Testing the textbook uncertainty estimate for a linear-plus-quadratic potential in three dimensions

(a) A particle in three dimensions has H = −∇² + V with V = 2r² + r/2 (ħ²/2m = 1). E₀ is its lowest energy with angular momentum ℓ = 3. The kinetic energy here is at least (81/4)/⟨r²⟩. Let C be the minimum over s > 0 of F = 81/(4s²) + V(s). Prove or refute the claim E₀ ≥ C.
(b) As in (a), with V = 2r² + 4r.
(c) As in (a), with V = 2r² + 9r.

Bounds, including those on C, are rounded outwards (lower ones down, upper ones up). Gaps and percentages come from the rounded numbers as printed.

(a) Writing ψ = r³Yf(r), with Y a spherical harmonic, makes f a radial function in 9 dimensions, with ∇²f = f″ + 8f′/r and weight r⁸.

Jensen's inequality would settle it if V were convex in r², but r/2 is concave in it. Here F = 2s² + s/2 + 81/(4s²), and
  s²(F − 1361/100) = 2s⁴ + s³/2 − 1361s²/100 + 81/4 = (s − 7/4)²(2s² + 15s/2 + 3879/704) + (17689/17600)(s − 975/532)² ≥ 0
while F(7/4) = 49/8 + 7/8 + 324/49 = 667/49 < 13.6123. So C is at most that, and at least 1361/100 = 13.61.

The state f = e^(−a²r²/2) has ⟨rⁿ⁺²⟩/⟨rⁿ⟩ = (n + 9)/(2a²) and ⟨r⟩ = 128/(35√π·a), and kinetic energy 9a²/2. So ⟨H⟩ = 9a²/2 + 9/a² + 64/(35√π·a), which has a minimum near a = 1.21, and a = 6/5 gives E₀ ≤ 162/25 + 25/4 + 32/(21√π) < 13.5898. That is less than C, so the claim is false.

A valid lower bound. For real W(r), integrating ‖f′ + Wf‖² by parts gives H = A†A + U, with A = d/dr + W and U = V + div W − W², where div W = W′ + 8W/r (it is enough to treat f that vanish near r = 0). As A†A ≥ 0, E₀ ≥ inf U, and a number lies under U if the difference can be written with no negative term. With W = ar, U = (2 − a²)r² + r/2 + 9a, and inf U is largest near a = 1.41. For W = 7r/5,
  div W = 63/5 and W² = 49r²/25
  U = r²/25 + r/2 + 63/5
  U − 63/5 = r²/25 + r/2 ≥ 0
so E₀ ≥ 63/5 = 12.6.

So 12.6000 ≤ E₀ ≤ 13.5898, a gap of 7.3% of the height above the bottom of the well. Numerically (uncertified) E₀ ≈ 13.58809. On the same scale the lower bound misses it by 7.3%, and the upper by 0.013%. C ≈ 13.61215 lies above the numerical E₀ by 0.18% of that scale.

(b) Jensen's inequality would settle it if V were convex in r², but 4r is concave in it. Here F = 2s² + 4s + 81/(4s²), and
  s²(F − 233/12) = 2s⁴ + 4s³ − 233s²/12 + 81/4 = (s − 19/12)²(2s² + 31s/3 + 151/24) + 2(s − 323/216)² + 455/93312 ≥ 0
while F(8/5) = 128/25 + 32/5 + 2025/256 = 124353/6400 < 19.4302. So C is at most that, and at least 233/12 > 19.4166.

The state f = e^(−a²r²/2) has ⟨rⁿ⁺²⟩/⟨rⁿ⟩ = (n + 9)/(2a²) and ⟨r⟩ = 128/(35√π·a), and kinetic energy 9a²/2. So ⟨H⟩ = 9a²/2 + 9/a² + 512/(35√π·a), which has a minimum near a = 1.34, and a = 4/3 gives E₀ ≤ 8 + 81/16 + 384/(35√π) < 19.2525. That is less than C, so the claim is false.

A valid lower bound. With W = br + a, U = (2 − b²)r² + (4 − 2ab)r + 9b − a² + 8a/r, and inf U is largest near a = 0.616 and b = 1.41. For W = 7r/5 + 3/5,
  div W = 63/5 + 24/(5r) and W² = 49r²/25 + 42r/25 + 9/25
  U = r²/25 + 58r/25 + 306/25 + 24/(5r)
  r(U − 1899/100) = r³/25 + 58r²/25 − 27r/4 + 24/5 = (r − 3/2)²(r/25 + 13/25) + (48/25)(r − 11/8)² ≥ 0
so E₀ ≥ 1899/100 = 18.99.

So 18.9900 ≤ E₀ ≤ 19.2525, a gap of 1.4% of the height above the bottom of the well. Numerically (uncertified) E₀ ≈ 19.24781. On the same scale the lower bound misses it by 1.3%, and the upper by 0.024%. C ≈ 19.42442 lies above the numerical E₀ by 0.92% of that scale.

(c) Jensen's inequality would settle it if V were convex in r², but 9r is concave in it. Here F = 2s² + 9s + 81/(4s²), and
  s²(F − 671/25) = 2s⁴ + 9s³ − 671s²/25 + 81/4 = (s − 7/5)²(2s² + 73s/5 + 228/25) + (s − 77/50)² + 2/625 ≥ 0
while F(7/5) = 98/25 + 63/5 + 2025/196 = 131573/4900 < 26.852. So C is at most that, and at least 671/25 = 26.84.

The state f = e^(−a²r²/2) has ⟨rⁿ⁺²⟩/⟨rⁿ⟩ = (n + 9)/(2a²) and ⟨r⟩ = 128/(35√π·a), and kinetic energy 9a²/2. So ⟨H⟩ = 9a²/2 + 9/a² + 1152/(35√π·a), which has a minimum near a = 1.50, and a = 3/2 gives E₀ ≤ 81/8 + 4 + 768/(35√π) < 26.505. That is less than C, so the claim is false.

A valid lower bound. With W = br + a, U = (2 − b²)r² + (9 − 2ab)r + 9b − a² + 8a/r, and inf U is largest near a = 1.20 and b = 1.41. For W = 4r/3 + 4/3,
  div W = 12 + 32/(3r) and W² = 16r²/9 + 32r/9 + 16/9
  U = 2r²/9 + 49r/9 + 92/9 + 32/(3r)
  r(U − 2092/81) = 2r³/9 + 49r²/9 − 1264r/81 + 32/3 = (r − 4/3)²(2r/9 + 6) + r²/27 ≥ 0
so E₀ ≥ 2092/81 > 25.827.

So 25.827 ≤ E₀ ≤ 26.505, a gap of 2.6% of the height above the bottom of the well. Numerically (uncertified) E₀ ≈ 26.4923. On the same scale the lower bound misses it by 2.5%, and the upper by 0.048%. C ≈ 26.8513 lies above the numerical E₀ by 1.4% of that scale.